Bounds on the spin states of a square of two-orbital ions with 10 electrons

The cluster has eight orbitals and 10 electrons, with model parameters in eV:
- ions A, B, C and D: orbitals a and b at ε = 0, with b raised by 0.5; U = 4, J = 0.8
Each atom has Σ εᵢnᵢ + U Σ nᵢ↑nᵢ↓, plus Kanamori's (U − 5J/2)nᵢnⱼ − 2J Sᵢ·Sⱼ + J(c†ᵢ↑c†ᵢ↓cⱼ↓cⱼ↑ + h.c.) for each pair of its orbitals. The hopping −t Σσ (c†ᵢσ cⱼσ + h.c.) has t = 0.8 for A(a)–B(a), B(a)–C(a), C(a)–D(a) and A(a)–D(a); t = 0.2 for A(b)–B(b), B(b)–C(b), C(b)–D(b) and A(b)–D(b).

E(S) is this finite model's lowest energy with total spin S, measured from 21.2 eV, the rounded minimum without hopping. Which spin is lowest, and how much of the Hilbert space does a proof need?

Bounds are rounded outwards (lower ones down, upper ones up, after a tiny safety margin that can shift even round values). Unless stated otherwise, differences and percentages come from the printed numbers.

Write n(s) for an atom with n electrons and spin s. The atomic multiplets used below are
- A, B, C and D: 1(1/2) at 0 and 0.5; 2(1) at 2.1; 2(0) at 3.557, 3.7 and 5.443; 3(1/2) at 8.5 and 9; 4(0) at 17

Sort the states of spin S into classes by the multiplet on each atom, merging classes that differ by a symmetry of the bond pattern. If a state's parts have lengths xₖ, then ⟨H⟩ ≥ Σ fₖxₖ² − 2Σ τₖₗxₖxₗ, where fₖ is class k's atomic energy and τₖₗ, for l < k, is the norm of the hopping between two classes. So this comparison matrix's lowest eigenvalue bounds E(S) from below. H also conserves the parity of the electron count in each of {A(a), B(a), C(a), D(a)} and {A(b), B(b), C(b), D(b)}, so each parity sector can have its own matrix, and E(S) is at least the least of their bounds. Numerically a lowest state lies in (even, even) for S = 0 and 3. There the matrix has 92 classes for S = 0 and four classes for S = 3, of which the table lists the main ones.

class | A B C D | f | τ to earlier rows, S = 0 | τ to earlier rows, S = 3 | x² at the bound, S = 0 | true weight
1 | 3(1/2) 2(1) 3(1/2) 2(1) | 0 | – | – | 0.269 | 0.417
2 | 3(1/2) 3(1/2) 2(1) 2(1) | 0 | 1.96 to 1 | 1.60 to 1 | 0.392 | 0.470
3 | 3(1/2) 3(1/2) 2(1) 2(1) | 1 | – | – | 0.009 | <10⁻⁵
4 | 3(1/2) 2(1) 3(1/2) 2(0) | 1.6 | 1.39 to 2 | no such state | 0.092 | <10⁻⁵
5 | 3(1/2) 3(1/2) 2(1) 2(0) | 1.6 | 1.13 to 1, 1.13 to 4 | no such state | 0.090 | 0.051
6 | 3(1/2) 2(1) 3(1/2) 2(0) | 1.957 | 0.303 to 2, 0.672 to 3, 0.124 to 5 | no such state | 0.013 | 0.002
7 | 3(1/2) 3(1/2) 2(1) 2(0) | 1.957 | 0.350 to 1, 0.175 to 4, 0.588 to 6 | no such state | 0.011 | 0.004
8 | 3(1/2) 2(0) 3(1/2) 2(0) | 3.2 | 1.39 to 5 | no such state | 0.008 | 0.004
9 | 3(1/2) 3(1/2) 2(0) 2(0) | 3.2 | 1.39 to 4, 1.13 to 8 | no such state | 0.015 | 0.001
10 | 4(0) 2(1) 2(1) 2(0) | 3.557 | 0.350 to 2, 0.776 to 3, 0.800 to 7 | no such state | 0.005 | 0.002
11 | 3(1/2) 2(1) 3(1/2) 2(0) | 3.843 | 0.168 to 2, 1.21 to 3, 0.0686 to 5, 0.339 to 7 | no such state | 0.005 | 0.0002
12 | 3(1/2) 3(1/2) 3(1/2) 1(1/2) | 8.5 + 8.5 + 8.5 + 0.5 − 21.2 = 4.8 | 1.88 to 2, 1.39 to 5, 0.980 to 9 | no such state | 0.049 | 0.044
13 | 3(1/2) 3(1/2) 3(1/2) 1(1/2) | 9 + 8.5 + 8.5 − 21.2 = 4.8 | 0.346 to 2, 0.283 to 5, 0.700 to 7, 0.200 to 9 | no such state | 0.007 | 0.001
14 | 4(0) 2(1) 3(1/2) 1(1/2) | 6.4 | 0.400 to 1, 0.200 to 4, 0.700 to 6, 0.700 to 10, 0.388 to 11, 0.800 to 13 | no such state | 0.003 | 0.001
the rest | … | … | … | … | 0.032 | 0.003

With their entries unrounded, the whole matrices' lowest eigenvalues are at least −3.157 and −1.601. Next, keep all states below a cut in f. Alone they give an upper bound. Keeping their coupling to the rest, whose own block is replaced by floors from its comparison matrix, gives a lower bound. For S = 0 the cuts keep 36, 154, 544, 968 and 1140 of 1176 states. The last row is a verified diagonalization, and the others took 21 s in all.

method | E(0) | E(1) | E(2) | E(3)
classes by charge alone | ≥ −4.272 | ≥ −4.123 | ≥ −3.465 | ≥ −1.872
classes by multiplet | ≥ −3.157 | ≥ −3.176 | ≥ −2.733 | ≥ −1.601
classes by multiplet and parity | ≥ −3.157 | ≥ −3.176 | ≥ −2.733 | ≥ −1.601
cut at 1 eV | [−3.157, −1.959] | [−3.176, −1.867] | [−2.733, −1.876] | [−1.601, −1.599]
cut at 3 eV | [−2.821, −2.059] | [−2.795, −2.008] | [−2.474, −1.967] | [−1.601, −1.599]
cut at 6 eV | [−2.408, −2.387] | [−2.353, −2.331] | [−2.255, −2.252] | [−1.601, −1.599]
cut at 10 eV | [−2.405, −2.402] | [−2.349, −2.346] | [−2.255, −2.254] | [−1.601, −1.599]
cut at 16 eV | [−2.404, −2.403] | [−2.349, −2.348] | [−2.255, −2.254] | [−1.601, −1.599]
all states | [−2.4040, −2.4039] | [−2.3481, −2.3480] | [−2.2544, −2.2543] | [−1.6001, −1.5999]

For S = 0 the multiplet bound in the sector shown misses the last row's upper end by 0.7531 eV, or 31% of |E(0)|, which measures the gain from hopping. Making the true state's couplings between classes all negative accounts for 2% of the unrounded slack; that part is interference around loops of classes. The ground state is a singlet, and the triplet is 55.8 to 56.0 meV higher. Given its upper bound, the rows down to the cut at 6 eV already exclude the other spins shown. Comparing the bounds by multiplet and parity with each other would wrongly favour S = 1.

With every hopping scaled, the bound by multiplet and parity and a numerical eigenvector give these brackets.

factor | E(0) | E(1) | E(2) | E(3) | width/|E(0)|
0.25 | [−0.580, −0.522] | [−0.560, −0.500] | [−0.531, −0.491] | [−0.40001, −0.39999] | 11%
0.5 | [−1.320, −1.102] | [−1.296, −1.063] | [−1.181, −1.031] | [−0.80001, −0.79999] | 20%
1.5 | [−5.432, −3.910] | [−5.819, −3.824] | [−4.869, −3.627] | [−2.40001, −2.39999] | 39%
2 | [−8.165, −5.575] | [−8.723, −5.442] | [−7.157, −5.088] | [−3.20001, −3.19999] | 46%